Raising a lower bound a few operators at a time: 8 electrons in 6 orbitals of nitric acid with its H–O1–N–O3 dihedral at 0°

Nitric acid (HNO₃, SMILES O[N+](=O)[O-], with its heavy atoms numbered from the left), with its H–O1–N–O3 dihedral at 0°. Bond lengths in Å: N–O3 1.19; N–O4 1.18. We keep 8 electrons in 6 localized RHF/6-31G orbitals, and freeze the other 24. Filled in the mean field: 1 = σ(N–O4), 2 = s(O3), 3 = π(N–O4), 4 = π(N–O3). Empty: 5 = π*(O3–N–O4), 6 = σ*(N–O4).

Let a_p and b_p remove an up and a down electron from orbital p, and E_pq = a_p†a_q + b_p†b_q. Then H = Σ h_pq E_pq + ½ Σ (pq|rs) (E_pq E_rs − δ_qr E_ps) is defined by these rounded integrals, with h_pq = h_qp and (pq|rs) = (qp|rs) = (rs|pq). Any others are set to zero. That can drop small repulsion integrals, apart from their mean field, which we add to h. With that and the rounding, this H is only a model of the active space. Energies are in millihartree.
h11 = −4899, h22 = −4121, h33 = −3630, h44 = −3828, h55 = −3478, h66 = −3272, h12 = 27, h16 = −75, h26 = 4, h34 = −174, h35 = 167, h45 = −36
(11|11) = 918, (11|22) = 283, (11|33) = 639, (11|44) = 382, (11|55) = 564, (11|66) = 814, (22|22) = 860, (22|33) = 258, (22|44) = 636, (22|55) = 420, (22|66) = 289, (33|33) = 614, (33|44) = 335, (33|55) = 499, (33|66) = 626, (44|44) = 623, (44|55) = 478, (44|66) = 378, (55|55) = 543, (55|66) = 556, (66|66) = 788
(13|13) = 64, (14|14) = 8, (15|15) = 27, (16|16) = 201, (23|23) = 4, (24|24) = 94, (25|25) = 40, (26|26) = 5, (34|34) = 32, (35|35) = 147, (36|36) = 33, (45|45) = 136, (46|46) = 9, (56|56) = 35
(11|26) = −15, (11|34) = 38, (11|35) = 15, (11|45) = −129, (22|16) = 41, (22|26) = 23, (22|34) = −29, (22|35) = −81, (22|45) = 190, (33|16) = −68, (33|26) = −11, (33|35) = 91, (33|45) = −102, (44|12) = −5, (44|16) = 62, (44|26) = 9, (44|34) = 4, (44|35) = −93, (44|45) = 109, (55|12) = −4, (55|16) = 44, (55|26) = −2, (55|34) = 31, (55|35) = −43, (55|45) = −47, (66|16) = −35, (66|26) = −13, (66|34) = 23, (66|35) = 40, (66|45) = −119
(12|16) = −6, (12|34) = −2, (12|35) = 5, (13|14) = 12, (13|15) = −10, (13|23) = −3, (13|24) = 3, (13|25) = 7, (13|36) = −10, (13|46) = 19, (13|56) = −42, (14|15) = −14, (14|23) = −2, (14|25) = 2, (14|36) = 11, (14|46) = 7, (14|56) = −12, (15|23) = 3, (15|24) = −2, (15|25) = −5, (15|36) = −26, (15|46) = −9, (15|56) = 14, (16|26) = 4, (16|34) = 53, (16|35) = −132, (16|45) = −16, (23|24) = −17, (23|25) = −12, (23|36) = −2, (23|46) = −2, (23|56) = 2, (24|25) = 59, (24|46) = 2, (25|36) = 2, (25|46) = 4, (25|56) = −4, (26|35) = −5, (26|45) = 9, (34|35) = −53, (34|45) = −39, (35|45) = −6, (36|46) = 3, (46|56) = −16

E₀ is the lowest energy of this finite-basis H for 8 electrons with total spin 0. ⟨H⟩ is linear in the moments γ_pq = ⟨E_pq⟩ and Γ(pq|rs) = ⟨E_pq E_rs⟩ − δ_qr γ_ps, the spin-free one- and two-electron reduced density matrices (RDMs). As H is real, we can take the state to be real, with γ_pq = γ_qp and Γ(pq|rs) = Γ(rs|pq) = Γ(qp|sr). Minimizing ⟨H⟩ over all values of the moments that meet a chosen set of necessary conditions is a semidefinite program, and gives a lower bound (the variational 2-RDM method, or bootstrap).

Our operators are the excitations E_pq, the triplet excitations M_pq = √6 b_p†a_q, the singlet pairs S_pq = b_q a_p + b_p a_q, the triplet pairs T_pq = √6 a_q a_p, the hole pairs S† and T†, and c_p = √2 a_p and c†. The square roots only clear fractions. Averaging a state over all directions of its spin leaves γ and Γ unchanged, so we always do so, for trial states too. Then γ and Γ determine the averages of our operators' products. Normal ordering gives
⟨S_pq†S_rs⟩ = Γ(pr|qs) + Γ(ps|qr)
⟨T_pq†T_rs⟩ = Γ(pr|qs) − Γ(ps|qr)
For holes, add 2δ_pq w_rs + 2δ_rs w_pq − δ_ps w_rq − δ_rq w_ps to each Γ(pq|rs), where w = δ − γ.

The N-representability conditions that we impose are:
- Sum rules, two for the number of electrons and one for the total spin: Σ γ_pp = 8, Σ_r Γ(pq|rr) = 7γ_pq and Σ_r Γ(pr|rq) = −2γ_pq.
- Box bounds: 0 ≤ γ_pp ≤ 2, 0 ≤ Γ(pp|qq) ≤ 4, and any other γ is within ±1 and Γ within ±2.
- ⟨A†A⟩ ≥ 0 for each single operator A above.
- The square O†O has ⟨O†O⟩ ≥ 0 for every real combination O of the operators in a chosen basis, so that their moment matrix ⟨A†B⟩ is positive semidefinite. It has a block for each type of operator, and the constant 1 counts as type E. Complete blocks give the P (S, T), Q (S†, T†) and G (E, M) conditions.

This H is small enough to diagonalize, so we do that first. To make a trial state, we take the main kets of the exact lowest state, and optimize and round their amplitudes. This trial state, which we don't normalize, gives an upper bound. In its kets, pq creates the singlet pair a_p†b_q† + a_q†b_p†, and pp creates a_p†b_p†.
ψ = 200|11 22 33 44⟩ − 29|11 22 44 55⟩ − 27|11 22 33 55⟩ − 12|22 33 44 66⟩ − 10|11 22 34 55⟩ − 8|11 22 35 44⟩ + 7|16 22 35 44⟩ − 4|11 22 33 45⟩ − 4|11 22 44 66⟩ − 4|13 22 44 56⟩ − 3|11 33 44 55⟩ + 3|22 44 55 66⟩ + 2|16 22 34 55⟩ + 2|16 22 44 55⟩ + 2|22 33 55 66⟩
Its energy is U ≈ −20289.144, and its correlation energy, counted from its first ket, is 76. The orbitals hold 1.98, 2.00, 1.94, 1.96, 0.10 and 0.02 electrons. By the gap we mean U minus the lower bound, and by a gain or loss a rise or fall of the lower bound. We also solve with complete blocks beforehand, and use that bound and E₀ to judge our progress and decide when to stop.

We start from 73 operators, and add 4 by a quick search that, after each solve, takes the candidate with the highest estimated gain per operator. That gives this basis:
Complete blocks: E, M
Block S†: S22†, S33†, S44†, S55†
The bound is then −20300.16.

At each step we look for single operators or small groups that would rule out the current minimizer, and shortlist them, mainly by cheap estimates that use ψ. We try each candidate by solving again, and keep the one that raises the bound most per operator. Those that we show or work through are picked afterwards: the winner, and a sample that favours large gains and violations. Choices are made before rounding, and ties or very near ties are broken arbitrarily. Gains, losses and computed bounds follow from the rounded gaps, so a very small gain or loss shows as zero. Moments, matrix entries, weights and other diagnostics are each rounded from unrounded values, so they can disagree in the last digits, or show as zero when small. Numbers are computed in floating point unless they are called proved. Proved bounds are rounded outwards, and the windows between them come from the printed numbers, as do percentages. By the minimizer we mean the optimal moments, taken near their analytic centre if they aren't unique.

The dual solution is a certificate: it writes ⟨H⟩ as the bound plus nonnegative terms, such as weighted squares. A term's slack is its value in ψ, so the slacks add up to the gap and show where the bound, or ψ, falls short. In a tight certificate, an operator's square can therefore have a large weight only if the operator nearly annihilates ψ. A certificate's split into squares isn't unique, so squares that we quote in different places can come from different splits.

Step 1. The gap is 11.02. We try 14 candidates.
Slack in each block or other part of the certificate, leaving out any that rounds to zero: single operators 0.4, E 5.3, M 5.2, S† 0.1.
Terms with most slack, taking at most one from each block: the square of E11 + 0.94 E66 + 0.57 E33 − 3.7 + … with weight 546 has 1.7; the square of M55 + 0.72 M66 + 0.6 M45 − 0.58 M44 + … with weight 29 has 1.3.
The off-diagonal moments that lower the minimizer's energy most, relative to ψ, are Γ(33|45) = −0.03 (−0.07 in ψ; coefficient −204 in ⟨H⟩, counting every term with this moment), Γ(11|45) = −0.053 (−0.074 in ψ; coefficient −258 in ⟨H⟩), Γ(16|16) = −0.140 (−0.120 in ψ; coefficient 201 in ⟨H⟩) and Γ(33|35) = −0.099 (−0.077 in ψ; coefficient 182 in ⟨H⟩).
As a check, we then solve for each operator not yet in block S†, with these gains: S11† → 0.12; S12† → 0.03; S13† → 0.00; S14† → 0.00; S15† → 0.00; S16† → 0.00; S23† → 0.00; S24† → 0.00; S25† → 0.00; S26† → 0.04; S34† → 0.01; S35† → 1.40; S36† → 0.00; S45† → 3.33; S46† → 0.00; S56† → 0.00; S66† → 0.70.
The best of these is also the best of our candidates. We keep S45†, which puts a singlet pair into π(N–O3) and π*(O3–N–O4). Since S45† puts an electron into the nearly full π(N–O3), it nearly annihilates ψ, and its square averages to only 0.0015 there. The new certificate has S45† in the square of S45† + 0.63 S44† + 0.19 S22† − 0.19 S33† + …, with weight 131, and its cross terms with S45† supply 99 of the coefficient 118 of Γ(24|25) in ⟨H⟩.

Step 2. The gap is 7.69. We try 12 candidates, and show 7.
Slack by part: single operators 0.5, E 4.2, M 2.9, S† 0.1.
Terms with most slack: the square of E56 + 0.65 E15 − 0.53 E13 − 0.5 E31 + … with weight 121 has 1.2; the square of M36 − 0.93 M56 − 0.86 M15 + 0.38 M25 + … with weight 22 has 0.8.
(a) The minimizer has Γ(15|15) = −0.09 (0.00 in ψ; coefficient 27 in ⟨H⟩) and Γ(16|16) = −0.141 (−0.120 in ψ; coefficient 201 in ⟨H⟩). For A = S11†, B = S66† and C = S55†,
⟨A†A⟩ = 4 − 4γ11 + 2Γ(11|11) = 0.015
⟨A†B⟩ = 2Γ(16|16) = −0.28, ⟨B†B⟩ = 4 − 4γ66 + 2Γ(66|66) = 3.93
⟨A†C⟩ = 2Γ(15|15) = −0.18, ⟨B†C⟩ = 2Γ(56|56) = 0.02, ⟨C†C⟩ = 4 − 4γ55 + 2Γ(55|55) = 3.75
So O = A + 0.07B + 0.05C has ⟨O†O⟩ = −0.013, against 0.010 in ψ.
Adding S11† and S66† gains 1.12, and separately they gain 0.14 and 0.64.
(b) The minimizer has Γ(46|46) = −0.07 (0.00 in ψ; coefficient 9 in ⟨H⟩) and Γ(36|36) = −0.10 (−0.04 in ψ; coefficient 33 in ⟨H⟩). For A = S44†, B = S33†, C = S55† and D = S66†,
⟨A†A⟩ = 4 − 4γ44 + 2Γ(44|44) = 0.077
⟨A†B⟩ = 2Γ(34|34) = 0.0778, ⟨B†B⟩ = 4 − 4γ33 + 2Γ(33|33) = 0.099
⟨A†C⟩ = 2Γ(45|45) = −0.530, ⟨B†C⟩ = 2Γ(35|35) = −0.580, ⟨C†C⟩ = 4 − 4γ55 + 2Γ(55|55) = 3.75
⟨A†D⟩ = 2Γ(46|46) = −0.147, ⟨B†D⟩ = 2Γ(36|36) = −0.202, ⟨C†D⟩ = 2Γ(56|56) = 0.02, ⟨D†D⟩ = 4 − 4γ66 + 2Γ(66|66) = 3.93
So O = A + 0.9B + 0.3C + 0.1D has ⟨O†O⟩ = −0.022, against 0.033 in ψ.
Adding S66† gains 0.64.
Gains from other candidates: S11, S33 and S66 → 0.23; S11† → 0.14; S35† → 0.21; T16†, T34† and T35† → 0.64; T16† and T35† → 0.62.
We keep S66†, which puts a singlet pair into σ*(N–O4). The new certificate has S66† in the square of S44† + 0.97 S33† + 0.53 S22† + 0.06 S66† + …, with weight 31, and its cross terms with S66† supply 7.1 of the coefficient 9 of Γ(46|46) in ⟨H⟩.

Step 3. The gap is 7.05. We try 13 candidates, and show 7.
(a) The minimizer has γ66 = 0.022 (0.017 in ψ) and γ55 = 0.110 (0.098 in ψ). For A = T16† and B = T35†,
⟨A†A⟩ = 6 − 3γ11 − 3γ66 + Γ(11|66) − Γ(16|61) = 0
⟨A†B⟩ = Γ(13|65) − Γ(15|63) = 0.0091, ⟨B†B⟩ = 6 − 3γ33 − 3γ55 + Γ(33|55) − Γ(35|53) = 0.011
So O = A − 0.6B has ⟨O†O⟩ = −0.0070, against 0.0012 in ψ.
Adding T16† and T35† gains 0.53.
(b) The minimizer has Γ(15|15) = −0.091 (0.00 in ψ; coefficient 27 in ⟨H⟩), Γ(14|14) = −0.005 (0.000 in ψ; coefficient 8 in ⟨H⟩), γ11 = 1.982, γ44 = 1.954, γ55 = 0.11, Γ(11|11) = 1.971, Γ(44|44) = 1.947, Γ(45|45) = −0.264 and Γ(55|55) = 0.09. For O = S44† + 0.9 S11† + 0.2 S55†,
⟨O†O⟩ = [4 − 4γ44 + 2Γ(44|44)] + 0.81[4 − 4γ11 + 2Γ(11|11)] + 0.04[4 − 4γ55 + 2Γ(55|55)] + 3.6Γ(14|14) + 0.8Γ(45|45) + 0.72Γ(15|15) = 0.078 + 0.011 + 0.150 − 0.018 − 0.211 − 0.066 = −0.056, against 0.028 in ψ.
Adding S11† gains 0.48.
(c) The minimizer has γ55 = 0.110 (0.098 in ψ) and γ66 = 0.022 (0.017 in ψ). For A = T16† and B = T45†,
⟨A†A⟩ = 6 − 3γ11 − 3γ66 + Γ(11|66) − Γ(16|61) = 0
⟨A†B⟩ = Γ(14|65) − Γ(15|64) = 0.0038, ⟨B†B⟩ = 6 − 3γ44 − 3γ55 + Γ(44|55) − Γ(45|54) = 0
So O = A − B has ⟨O†O⟩ = −0.0076, against 0.0023 in ψ.
Adding T16† and T45† gains 0.12.
Gains from other candidates: S11, S33 and S66 → 0.14; S12† → 0.06; S26† → 0.07; S35† → 0.25.
We keep S11†, which puts a singlet pair into σ(N–O4). To see why S11† and S66† go together, note that S11†|22 33 44 66⟩ = S66†|11 22 33 44⟩. These kets have amplitudes −12 and 200 in ψ, so they cancel in S11† + 0.06 S66†. Its square averages to 0.00029 in ψ, against 0.015 for S11† alone. The new certificate has S11† in the square of S11† − 0.16 S45† + 0.09 S33† + 0.07 S66† + 0.07 S55† + …, with weight 40, and its cross terms with S11† supply 11 of the coefficient 27 of Γ(15|15) in ⟨H⟩.

Step 4. The gap is 6.57. We try 13 candidates, and show 8.
(a) The minimizer has γ55 = 0.109 (0.098 in ψ) and Γ(13|65) = 0.012 (0.003 in ψ; coefficient −84 in ⟨H⟩). For A = T16† and B = T35†,
⟨A†A⟩ = 6 − 3γ11 − 3γ66 + Γ(11|66) − Γ(16|61) = 0
⟨A†B⟩ = Γ(13|65) − Γ(15|63) = 0.010, ⟨B†B⟩ = 6 − 3γ33 − 3γ55 + Γ(33|55) − Γ(35|53) = 0.009
So O = A − 0.7B has ⟨O†O⟩ = −0.010, against 0.0013 in ψ.
Adding T16† and T35† gains 0.78.
(b) The minimizer has Γ(14|24) = 0.004 (0.000 in ψ; coefficient 0 in ⟨H⟩) and Γ(15|25) = 0.015 (0.000 in ψ; coefficient −10 in ⟨H⟩). For A = S12†, B = S44† and C = S55†,
⟨A†A⟩ = 2 − γ11 − γ22 + Γ(11|22) + Γ(12|21) = 0.001
⟨A†B⟩ = 2Γ(14|24) = 0.009, ⟨B†B⟩ = 4 − 4γ44 + 2Γ(44|44) = 0.077
⟨A†C⟩ = 2Γ(15|25) = 0.030, ⟨B†C⟩ = 2Γ(45|45) = −0.53, ⟨C†C⟩ = 4 − 4γ55 + 2Γ(55|55) = 3.75
So O = A − 0.9B − 0.14C has ⟨O†O⟩ = −0.021, against 0.0013 in ψ.
Adding S12† gains 0.12.
(c) The minimizer has Γ(33|35) = −0.088 (−0.077 in ψ; coefficient 182 in ⟨H⟩) and Γ(23|25) = 0.0016 (−0.0011 in ψ; coefficient −24 in ⟨H⟩). For A = S22†, B = S35† and C = S33†,
⟨A†A⟩ = 4 − 4γ22 + 2Γ(22|22) = 0.0015
⟨A†B⟩ = 2Γ(23|25) = 0.0033, ⟨B†B⟩ = 2 − γ33 − γ55 + Γ(33|55) + Γ(35|53) = 0.020
⟨A†C⟩ = 2Γ(23|23) = 0.011, ⟨B†C⟩ = −2γ35 + 2Γ(33|35) = −0.035, ⟨C†C⟩ = 4 − 4γ33 + 2Γ(33|33) = 0.101
So O = A − 0.6B − 0.3C has ⟨O†O⟩ = −0.0054, against 0.0049 in ψ.
Adding S35† gains 0.25.
Gains from other candidates: S11, S33 and S66 → 0.71; S34† → 0.05; T14†, T23† and T24† → 0.12; T16† and T45† → 0.09; T25† and T46† → 0.07.
We keep T16† and T35†. Since T35† puts an electron into the nearly full π(N–O4), it nearly annihilates ψ, and its square averages to only 0.0045 there. The new certificate has T35† in the square of T16† − 0.24 T35†, with weight 258.

In tables, O combines the new operators, and perhaps some already in the basis, so that its square has a negative average at the minimizer.

Step 5. The gap is 5.79. We try 14 candidates, and show 8.
Off the diagonal, the energy is lowered most by Γ(16|44) = −0.047 (−0.020 in ψ; coefficient 124 in ⟨H⟩), Γ(16|22) = −0.049 (−0.022 in ψ; coefficient 82 in ⟨H⟩) and Γ(35|35) = −0.289 (−0.275 in ψ; coefficient 147 in ⟨H⟩).
add | O | ⟨O†O⟩ | in ψ | gain
S11, S33, S55, S66 | S66 + 0.3 S55 + 0.1 S11 + 0.1 S33 | −0.016 | 0.020 | 0.83
S11, S33, S66 | S66 + 0.07 S11 + 0.04 S33 | −0.011 | 0.0023 | 0.56
S11, S66 | S66 + 0.07 S11 | −0.0046 | 0.0021 | 0.19
S12† | S12† − 0.9 S44† − 0.13 S55† | −0.018 | 0.0003 | 0.06
S34† | S45† + 0.77 S44† − 0.6 S34† + 0.11 S55† | −0.0011 | 0.00035 | 0.02
S35† | S22† − 0.6 S35† − 0.3 S33† | −0.0058 | 0.0049 | 0.20
T14†, T23† | T23† − 0.8 T14† | −0.0084 | 0.00072 | 0.06
T45† | T45† − 0.9 T16† | −0.0055 | 0.0018 | 0.10
We keep S11, S33, S55 and S66. Note that S66|22 33 44 66⟩ = S11|11 22 33 44⟩. These kets have amplitudes −12 and 200 in ψ, so they cancel in S66 + 0.06 S11. Its square averages to 0.0018 in ψ, against 0.016 for S66 alone. The new certificate has S11 in the square of S66 + 0.11 S55 + 0.06 S11 + 0.04 S33, with weight 86.

Step 6. The gap is 4.96. We try 22 candidates, and show 9.
Terms with most slack: the square of E16 − 0.52 E35 − 0.46 E66 + 1.92 + … with weight 464 has 0.8; the square of T16† − 0.23 T35† with weight 278 has 0.41.
add | O | ⟨O†O⟩ | in ψ | gain
S34, S44, S45 | S66 − 0.2 S45 + 0.06 S11 + 0.02 S33 + 0.01 S44 − 0.005 S34 | −0.0023 | 0.0035 | 0.22
S44 | S66 + 0.4 S55 + 0.08 S33 + 0.07 S11 + 0.06 S44 | −0.0073 | 0.0059 | 0.18
S45 | S66 − 0.2 S45 + 0.06 S11 + 0.02 S33 | −0.0020 | 0.0028 | 0.06
S12† | S12† − 0.9 S44† − 0.12 S55† | −0.012 | <0.0001 | 0.02
S34† | S45† − 0.6 S34† − 0.3 S33† + 0.3 S44† | −0.0032 | 0.00040 | 0.06
S35† | S22† − 0.8 S35† − 0.4 S33† | −0.0094 | 0.0090 | 0.18
T14†, T23†, T24† | T23† − 0.7 T14† − 0.4 T24† | −0.013 | 0.0006 | 0.10
T34† | T16† − 0.8 T34† | −0.0029 | 0.0023 | 0.01
T45† | T45† + 0.5 T35† | −0.0035 | 0.0011 | 0.04
We keep S44, which takes a singlet pair from π(N–O3). The new certificate has S44 in the square of S66 + 0.15 S55 + 0.06 S11 + 0.021 S44 + …, with weight 86, and its cross terms with S44 supply 7.2 of the coefficient 9 of Γ(46|46) in ⟨H⟩.

Step 7. The gap is 4.78. We try 21 candidates, and show 8.
add | O | ⟨O†O⟩ | in ψ | gain
S34 | S66 + 0.2 S55 + 0.065 S11 + 0.05 S33 + 0.03 S44 − 0.017 S34 | −0.00025 | 0.0010 | 0.01
S45 | S66 − 0.2 S45 + 0.06 S11 + 0.02 S33 | −0.0014 | 0.0028 | 0.04
S12† | S12† − 0.9 S44† − 0.13 S55† | −0.012 | 0.0003 | 0.02
S34† | S45† − 0.6 S34† − 0.3 S33† + 0.3 S44† | −0.0036 | 0.00040 | 0.07
S35† | S22† − 0.8 S35† − 0.4 S33† | −0.010 | 0.0090 | 0.18
T14†, T23†, T24† | T23† − 0.7 T14† − 0.4 T24† | −0.013 | 0.0006 | 0.12
T14†, T23†, T36† | T23† − 0.8 T14† + 0.1 T36† | −0.013 | 0.0011 | 0.06
T45† | T45† + 0.6 T35† | −0.0046 | 0.0016 | 0.05
We keep S35†, which puts a singlet pair into π(N–O4) and π*(O3–N–O4). The new certificate has S35† in the square of S45† + 0.74 S44† − 0.48 S33† − 0.38 S35† + …, with weight 50, and its cross terms with S35† supply 37 of the coefficient 182 of Γ(33|35) in ⟨H⟩.

Step 8. The gap is 4.60. We try 20 candidates, and show 9.
Slack by part: E 2.76, M 1.08, S 0.10, S† 0.27, T† 0.39.
(a) The minimizer has γ55 = 0.108 (0.098 in ψ). For A = T45† and B = T35†,
⟨A†A⟩ = 6 − 3γ44 − 3γ55 + Γ(44|55) − Γ(45|54) = 0
⟨A†B⟩ = −3γ34 + Γ(34|55) − Γ(35|54) = −0.0091, ⟨B†B⟩ = 6 − 3γ33 − 3γ55 + Γ(33|55) − Γ(35|53) = 0.008
So O = A + 0.6B has ⟨O†O⟩ = −0.0080, against 0.0016 in ψ.
Adding T45† gains 0.17.
(b) The minimizer has Γ(33|44) = 3.790 (3.809 in ψ) and Γ(23|24) = −0.0033 (−0.0014 in ψ; coefficient −34 in ⟨H⟩). For A = S22† and B = S34†,
⟨A†A⟩ = 4 − 4γ22 + 2Γ(22|22) = 0.0019
⟨A†B⟩ = 2Γ(23|24) = −0.0066, ⟨B†B⟩ = 2 − γ33 − γ44 + Γ(33|44) + Γ(34|43) = 0.0133
So O = A + 0.5B has ⟨O†O⟩ = −0.0014, against 0.00056 in ψ.
Adding S34† gains 0.12.
(c) The minimizer has Γ(33|35) = −0.088 (−0.077 in ψ; coefficient 182 in ⟨H⟩) and γ55 = 0.108 (0.098 in ψ). For A = S35†, B = S45†, C = S16† and D = S33†,
⟨A†A⟩ = 2 − γ33 − γ55 + Γ(33|55) + Γ(35|53) = 0.0195
⟨A†B⟩ = −γ34 + Γ(34|55) + Γ(35|54) = −0.0014, ⟨B†B⟩ = 2 − γ44 − γ55 + Γ(44|55) + Γ(45|54) = 0.0033
⟨A†C⟩ = Γ(13|65) + Γ(15|63) = 0.0066, ⟨B†C⟩ = Γ(14|65) + Γ(15|64) = 0.0027, ⟨C†C⟩ = 2 − γ11 − γ66 + Γ(11|66) + Γ(16|61) = 0.016
⟨A†D⟩ = −2γ35 + 2Γ(33|35) = −0.0362, ⟨B†D⟩ = 2Γ(34|35) = −0.0070, ⟨C†D⟩ = 2Γ(13|63) = 0.0047, ⟨D†D⟩ = 4 − 4γ33 + 2Γ(33|33) = 0.096
So O = A + B − 0.6C + 0.5D has ⟨O†O⟩ = −0.0074, against 0.016 in ψ.
Adding S16† gains 0.06.
Gains from other candidates: S22 → 0.02; S34 → 0.01; S45 → 0.03; S12† → 0.03; T23† and T24† → 0.21; T34† → 0.01.
We keep T45†, which puts a triplet pair into π(N–O3) and π*(O3–N–O4).

Step 9. The gap is 4.43. We try 19 candidates, and show 9.
(a) The minimizer has Γ(13|14) = −0.005 (0.000 in ψ; coefficient 24 in ⟨H⟩) and Γ(33|44) = 3.791 (3.809 in ψ). For A = S11†, B = S34† and C = S66†,
⟨A†A⟩ = 4 − 4γ11 + 2Γ(11|11) = 0.0170
⟨A†B⟩ = 2Γ(13|14) = −0.0094, ⟨B†B⟩ = 2 − γ33 − γ44 + Γ(33|44) + Γ(34|43) = 0.012
⟨A†C⟩ = 2Γ(16|16) = −0.244, ⟨B†C⟩ = 2Γ(36|46) = −0.007, ⟨C†C⟩ = 4 − 4γ66 + 2Γ(66|66) = 3.94
So O = A + 0.6B + 0.06C has ⟨O†O⟩ = −0.0056, against 0.0039 in ψ.
Adding S34† gains 0.18.
(b) The minimizer has Γ(46|56) = 0.006 (0.000 in ψ; coefficient −32 in ⟨H⟩). For A = S66, B = S45, C = S11 and D = S33,
⟨A†A⟩ = 2Γ(66|66) = 0.0178
⟨A†B⟩ = 2Γ(46|56) = 0.0126, ⟨B†B⟩ = Γ(44|55) + Γ(45|54) = 0.066
⟨A†C⟩ = 2Γ(16|16) = −0.2436, ⟨B†C⟩ = 2Γ(14|15) = −0.003, ⟨C†C⟩ = 2Γ(11|11) = 3.95
⟨A†D⟩ = 2Γ(36|36) = −0.084, ⟨B†D⟩ = 2Γ(34|35) = −0.01, ⟨C†D⟩ = 2Γ(13|13) = 0.01, ⟨D†D⟩ = 2Γ(33|33) = 3.84
So O = A − 0.2B + 0.06C + 0.02D has ⟨O†O⟩ = −0.0013, against 0.0028 in ψ.
Adding S45 gains 0.03.
Gains from other candidates: S22 → 0.01; S34 → 0.01; S12† → 0.03; S16† → 0.07; S26† → 0.03; T14† and T23† → 0.06; T34† → 0.04.
We keep S34†, which puts a singlet pair into π(N–O4) and π(N–O3).

Step 10. The gap is 4.25. We try 20 candidates, and show 6.
Off the diagonal, the energy is lowered most by Γ(16|44) = −0.049 (−0.020 in ψ; coefficient 124 in ⟨H⟩), Γ(16|22) = −0.050 (−0.022 in ψ; coefficient 82 in ⟨H⟩) and γ35 = −0.071 (−0.065 in ψ; coefficient 334 in ⟨H⟩).
Gains from some candidates: S34 → 0.02; S12† → 0.03; T12† → 0.00; T23† and T24† → 0.14; T26† → 0.05; T34† → 0.02.
A larger group can help where its members can't. So when progress is slow, we may also add many of a block's operators at once, and repeatedly drop those that the certificate needs least. Of the groups along the way that are small enough for one step (never over 14) and keep over 15% of the gain that the pruning starts with, we take the one that gains most per operator. Blocks that are hardly violated or lack fewer than four operators are left out. A dash means that the operators added gain too little to be worth pruning, or that pruning left no such group.
block | lowest eigenvalue if complete | missing operators | gain from all | group left by pruning | its gain | per operator
S | −0.0037 | 16 | 0.09 | – | – | –
S† | −0.012 | 12 | 0.74 | S13†, S24†, S25†, S56† | 0.42 | 0.11
T† | −0.011 | 12 | 0.60 | T15†, T23†, T24†, T25†, T36†, T46†, T56† | 0.48 | 0.069
We keep S13†, S24†, S25† and S56†.

Step 11. The gap is 3.83. We try 26 candidates.
As a check, we then solve for each operator not yet in block S, with these gains: S12 → 0.00; S13 → 0.00; S14 → 0.00; S15 → 0.00; S16 → 0.01; S22 → 0.02; S23 → 0.00; S24 → 0.00; S25 → 0.00; S26 → 0.01; S34 → 0.03; S35 → 0.02; S36 → 0.00; S45 → 0.03; S46 → 0.00; S56 → 0.00.
And for each not yet in block S†: S12† → 0.05; S14† → 0.06; S15† → 0.05; S16† → 0.07; S23† → 0.04; S26† → 0.04; S36† → 0.02; S46† → 0.02.
And for each not yet in block T†: T12† → 0.01; T13† → 0.00; T14† → 0.00; T15† → 0.00; T23† → 0.00; T24† → 0.00; T25† → 0.00; T26† → 0.02; T34† → 0.02; T36† → 0.00; T46† → 0.00; T56† → 0.00.
The best of these is also the best of our candidates. We keep S16†, which puts a singlet pair into σ(N–O4) and σ*(N–O4).

With 18 operators added, the bound is −20292.90 and the gap is 3.76. We stop here, because little is left to gain in this way.

Gains from completing one block: S → 0.11; S† → 0.25; T → 0.00; T† → 0.48.
Completing every block, which gives all of P, Q and G, would leave a gap of 3.04. Adding the T1 and T2 conditions as well, ⟨O†O + OO†⟩ ≥ 0 for every cubic O, would leave 1.039.

To see which of the first 10 choices still matter, we take each out of the final basis in turn:
operators | gain when added | loss if removed now
S45† | 3.33 | 2.00
S66† | 0.64 | 0.95
S11† | 0.48 | 1.10
T16†, T35† | 0.78 | 0.85
S11, S33, S55, S66 | 0.83 | 1.05
S44 | 0.18 | 0.24
S35† | 0.18 | 0.34
T45† | 0.17 | 0.15
S34† | 0.18 | 0.21
S13†, S24†, S25†, S56† | 0.42 | 0.44

Call an orbital full if it holds over 1.5 electrons in ψ, empty if under 0.5, and otherwise half-full. This is what the bound loses when a whole class of operators is taken out of the basis, leaving aside the constant and any linear operators:
block | takes electrons from | puts them into | operators | loss
E | full | full | 16 | 99.6
E | empty | full | 8 | 195.8
E | full | empty | 8 | 118.9
E | empty | empty | 4 | 5.67
M | full | full | 16 | 1.46
M | empty | full | 8 | 4.42
M | full | empty | 8 | 3.67
M | empty | empty | 4 | 0.28
S | full, full | – | 3 | 1.05
S | empty, empty | – | 2 | 1.05
S† | – | full, full | 7 | 19.27
S† | – | empty, full | 4 | 4.10
S† | – | empty, empty | 3 | 14.49
T† | – | empty, full | 3 | 0.85

The sum-of-squares certificate for the conditions that we chose, rounded to rational numbers and verified in exact arithmetic, proves E₀ ≥ −20292.90. These are some of its main squares:
weight | operator | slack
744 | E16 − 0.23 E35 − 0.12 E66 + 0.28 + … | 0.61
227 | E11 + 0.95 E66 + 0.66 E33 − 4.33 + … | 0.32
181 | E56 − 0.69 E31 − 0.33 E41 + 0.12 E15 + … | 0.39
125 | E35 + 0.63 E45 + 0.12 E53 − 0.09 E61 + … | 0.25
120 | S44† + 0.61 S45† − 0.2 S34† + 0.16 S55† + … | 0.07
96 | M16 − 0.41 M35 − 0.24 M45 + 0.13 M33 + … | 0.12
The sum E11 + E66 counts the electrons in σ(N–O4) and σ*(N–O4) together, and that number fluctuates much less than its parts: its variance is 0.0015 in ψ, against 0.024 for E11 alone.

With the trial state, we have proved −20292.90 ≤ E₀ ≤ −20289.14, a window of 3.76, or 4.9% of ψ's correlation energy. Our earlier diagonalization gave E₀ ≈ −20290.11, so the lower bound is off by 2.79 and the upper by 0.97.